Casimir bounds for a Heisenberg magnet on a graph of seven sites and ten bonds

Site i has spin sᵢ and spin vector Sᵢ (ħ = 1). Enclose the lowest eigenvalue E₀ of
  (a) H = S₁·S₂ + S₂·S₃ + S₂·S₄ + S₃·S₅ + S₄·S₅ + S₄·S₆ + S₄·S₇ + S₅·S₆ + S₅·S₇ + S₆·S₇, with spin 1 on site 1; 2 on site 2; 3/2 on sites 3, 4, 5, 6 and 7
  (b) H = 2S₁·S₂ + S₂·S₃ + 3S₂·S₄ + S₃·S₅ + 3S₄·S₅ + S₄·S₆ + S₄·S₇ + 2S₅·S₆ + 2S₅·S₇ + S₆·S₇, with spin 1 on sites 1, 3, 4 and 5; 1/2 on sites 2, 6 and 7
  (c) H = S₁·S₂ + 2S₂·S₃ + 3S₂·S₄ + 3S₃·S₅ + S₄·S₅ + 2S₄·S₆ + 2S₄·S₇ + S₅·S₆ + S₅·S₇ + 3S₆·S₇, with spin 3/2 on sites 1, 3, 4, 5, 6 and 7; 1 on site 2

Bounds are rounded outwards (lower ones down, upper ones up). Percentages come from the rounded numbers as printed.

(a) Giving each term its own lowest eigenvalue, E₀ ≥ −153/4. Larger blocks can do better, and the addition of angular momenta solves some of them.

If the spins of two groups of sites add up to p ≥ q, the scalar product of their spin vectors is at least −q(p + 1). Allowing stars (a site with some of its neighbours), write H as the sum of the left sides in
  (1/2)S₁·S₂ ≥ −(1/2)·1·3 = −3/2
  (1/2)S₂·(S₁ + S₃ + S₄) ≥ −(1/2)·2·5 = −5
  (1/2)S₃·(S₂ + S₅) ≥ −(1/2)·(3/2)·(9/2) = −27/8
  (1/2)S₄·(S₂ + S₅ + S₆ + S₇) ≥ −(1/2)·(3/2)·(15/2) = −45/8
  (1/2)S₅·(S₃ + S₄ + S₆ + S₇) ≥ −(1/2)·(3/2)·7 = −21/4
  (1/2)S₆·(S₄ + S₅ + S₇) ≥ −(1/2)·(3/2)·(11/2) = −33/8
  (1/2)S₇·(S₄ + S₅ + S₆) ≥ −33/8
The shared terms add up: 1/2 + 1/2 = 1 for S₁·S₂, S₂·S₃, S₂·S₄, S₃·S₅, S₄·S₅, S₄·S₆, S₄·S₇, S₅·S₆, S₅·S₇, S₆·S₇. So E₀ ≥ −29.

Over all pairs of a group with total spin S, Σ Sᵢ·Sⱼ = [S(S+1) − Σ sᵢ(sᵢ+1)]/2. Allowing fully connected groups, write H as the sum of the left sides in
  S₃·S₅ ≥ −(3/2)·(5/2) = −15/4
  S₂·(S₁ + S₃ + S₄) ≥ −2·5 = −10
  S₄·S₅ + S₄·S₆ + S₄·S₇ + S₅·S₆ + S₅·S₇ + S₆·S₇ ≥ (0 − 4·(15/4))/2 = −15/2
So E₀ ≥ −85/4 = −21.25. Allowing bipartite blocks (two groups with every bond between them) gains nothing.

For an upper bound, take the state with
  S₂ + S₅ (spin 7/2) and S₁ + S₃ + S₄ (spin 4) coupled to spin 1/2 up, with scalar product −35/2 and ⟨S₁ᶻ⟩ = 5/12, ⟨S₂ᶻ⟩ = −2/3, ⟨S₃ᶻ⟩ = ⟨S₄ᶻ⟩ = 5/8, ⟨S₅ᶻ⟩ = −1/2
  the singlet S₆·S₇ = −15/4
In a group of sites at its largest spin p, Sᵢ acts as sᵢ/p times the group's spin, and an inner bond gives sᵢsⱼ. The moments follow from a rule: if spins p and q are coupled to total spin S with Sᶻ = S, the first has the mean z component [S(S+1) + p(p+1) − q(q+1)]/(2S + 2). A bond between separate factors of the state gives ⟨Sᵢᶻ⟩⟨Sⱼᶻ⟩. This gives ⟨H⟩ = −5/2 − 15/4 − 15/4 − 45/16 − 45/16 − 15/4 = −155/8 = −19.375.

Hence −21.25 ≤ E₀ ≤ −19.375, a gap of 9.7% of the trial energy's depth below the spectrum's mean (at 0). Numerically (uncertified) E₀ ≈ −19.5467, so the lower bound has 91% of the slack.

(b) Term by term, E₀ ≥ −83/4.

Allowing stars, write H as the sum of the left sides in
  S₆·S₇ ≥ −(1/2)·(3/2) = −3/4
  S₂·(S₁ + S₄) ≥ −(1/2)·3 = −3/2
  S₂·(S₁ + S₃ + S₄) ≥ −(1/2)·4 = −2
  S₄·(S₂ + S₅ + S₆ + S₇) ≥ −1·(7/2) = −7/2
  S₅·(S₄ + S₆ + S₇) ≥ −1·3 = −3
  S₅·(S₃ + S₄ + S₆ + S₇) ≥ −1·4 = −4
Here 1 + 1 = 2 for S₁·S₂, S₅·S₆, S₅·S₇; 1 + 1 + 1 = 3 for S₂·S₄, S₄·S₅. So E₀ ≥ −59/4 = −14.75.

Allowing fully connected groups, write H as the sum of the left sides in
  S₂·(S₁ + S₄) ≥ −3/2
  S₂·(S₁ + S₃ + S₄) ≥ −2
  S₄·(S₂ + S₅) ≥ −1·(5/2) = −5/2
  S₅·(S₃ + S₄ + S₆ + S₇) ≥ −4
  S₄·S₅ + S₄·S₆ + S₄·S₇ + S₅·S₆ + S₅·S₇ + S₆·S₇ ≥ (0 − 2·2 − 2·(3/4))/2 = −11/4
Here 1 + 1 = 2 for S₁·S₂, S₅·S₆, S₅·S₇; 1 + 1 + 1 = 3 for S₂·S₄, S₄·S₅. So E₀ ≥ −51/4 = −12.75. Allowing bipartite blocks gains nothing.

For an upper bound, take the state with
  S₃ + S₄ (spin 2) and S₂ + S₅ (spin 3/2) coupled to spin 1/2 up, with scalar product −9/2 and ⟨S₂ᶻ⟩ = −1/6, ⟨S₃ᶻ⟩ = ⟨S₄ᶻ⟩ = 1/2, ⟨S₅ᶻ⟩ = −1/3
  the singlet S₆·S₇ = −3/4
  S₁ᶻ = 1
This gives ⟨H⟩ = 2·(−1/6) − 3/4 + 3·(−3/4) − 3/2 + 3·(−3/2) − 3/4 = −121/12 ≤ −10.0833.

Hence −12.75 ≤ E₀ ≤ −10.0833, a gap of 26% of the trial energy's depth below the spectrum's mean (at 0). Numerically E₀ ≈ −11.0325, so the lower bound has 64% of the slack.

(c) Term by term, E₀ ≥ −255/4.

Allowing stars, write H as the sum of the left sides in
  (3/2)S₂·S₄ ≥ −(3/2)·1·(5/2) = −15/4
  (3/2)S₃·S₅ ≥ −(3/2)·(3/2)·(5/2) = −45/8
  S₂·(S₁ + S₃ + S₄) ≥ −1·(11/2) = −11/2
  S₃·(S₂ + S₅) ≥ −(3/2)·(7/2) = −21/4
  (1/2)S₄·(S₂ + S₅ + S₆ + S₇) ≥ −(1/2)·(3/2)·(13/2) = −39/8
  (1/2)S₅·(S₃ + S₄ + S₆ + S₇) ≥ −(1/2)·(3/2)·7 = −21/4
  S₆·(S₄ + S₇) ≥ −(3/2)·4 = −6
  (1/2)S₆·(S₄ + S₅ + S₇) ≥ −(1/2)·(3/2)·(11/2) = −33/8
  S₇·(S₄ + S₆) ≥ −6
  (1/2)S₇·(S₄ + S₅ + S₆) ≥ −33/8
Here 3/2 + 1 + 1/2 = 3 for S₂·S₄, S₃·S₅; 1 + 1 = 2 for S₂·S₃; 1/2 + 1/2 = 1 for S₄·S₅, S₅·S₆, S₅·S₇; 1/2 + 1 + 1/2 = 2 for S₄·S₆, S₄·S₇; 1 + 1/2 + 1 + 1/2 = 3 for S₆·S₇. So E₀ ≥ −101/2 = −50.5.

Allowing fully connected groups, write H as the sum of the left sides in
  2S₂·S₄ ≥ −2·1·(5/2) = −5
  2S₃·S₅ ≥ −2·(3/2)·(5/2) = −15/2
  S₆·S₇ ≥ −(3/2)·(5/2) = −15/4
  S₂·(S₁ + S₃ + S₄) ≥ −11/2
  S₃·(S₂ + S₅) ≥ −21/4
  S₄·S₅ + S₄·S₆ + S₄·S₇ + S₅·S₆ + S₅·S₇ + S₆·S₇ ≥ (0 − 4·(15/4))/2 = −15/2
  S₄·S₆ + S₄·S₇ + S₆·S₇ ≥ (3/4 − 3·(15/4))/2 = −21/4
Here 2 + 1 = 3 for S₂·S₄, S₃·S₅; 1 + 1 + 1 = 3 for S₆·S₇; 1 + 1 = 2 for S₂·S₃, S₄·S₆, S₄·S₇. So E₀ ≥ −159/4 = −39.75. Allowing bipartite blocks gains nothing.

For an upper bound, take the state with
  S₃ + S₄ (spin 3) and S₂ + S₅ (spin 5/2) coupled to spin 1/2 up, with scalar product −10 and ⟨S₂ᶻ⟩ = −1/3, ⟨S₃ᶻ⟩ = ⟨S₄ᶻ⟩ = 2/3, ⟨S₅ᶻ⟩ = −1/2
  the singlet S₆·S₇ = −15/4
  S₁ᶻ = 3/2
This gives ⟨H⟩ = (3/2)·(−1/3) + 2·(−2) + 3·(−2) + 3·(−3) − 3 + 3·(−15/4) = −135/4 = −33.75.

Hence −39.75 ≤ E₀ ≤ −33.75, a gap of 18% of the trial energy's depth below the spectrum's mean (at 0). Numerically E₀ ≈ −34.7346, so the lower bound has 84% of the slack.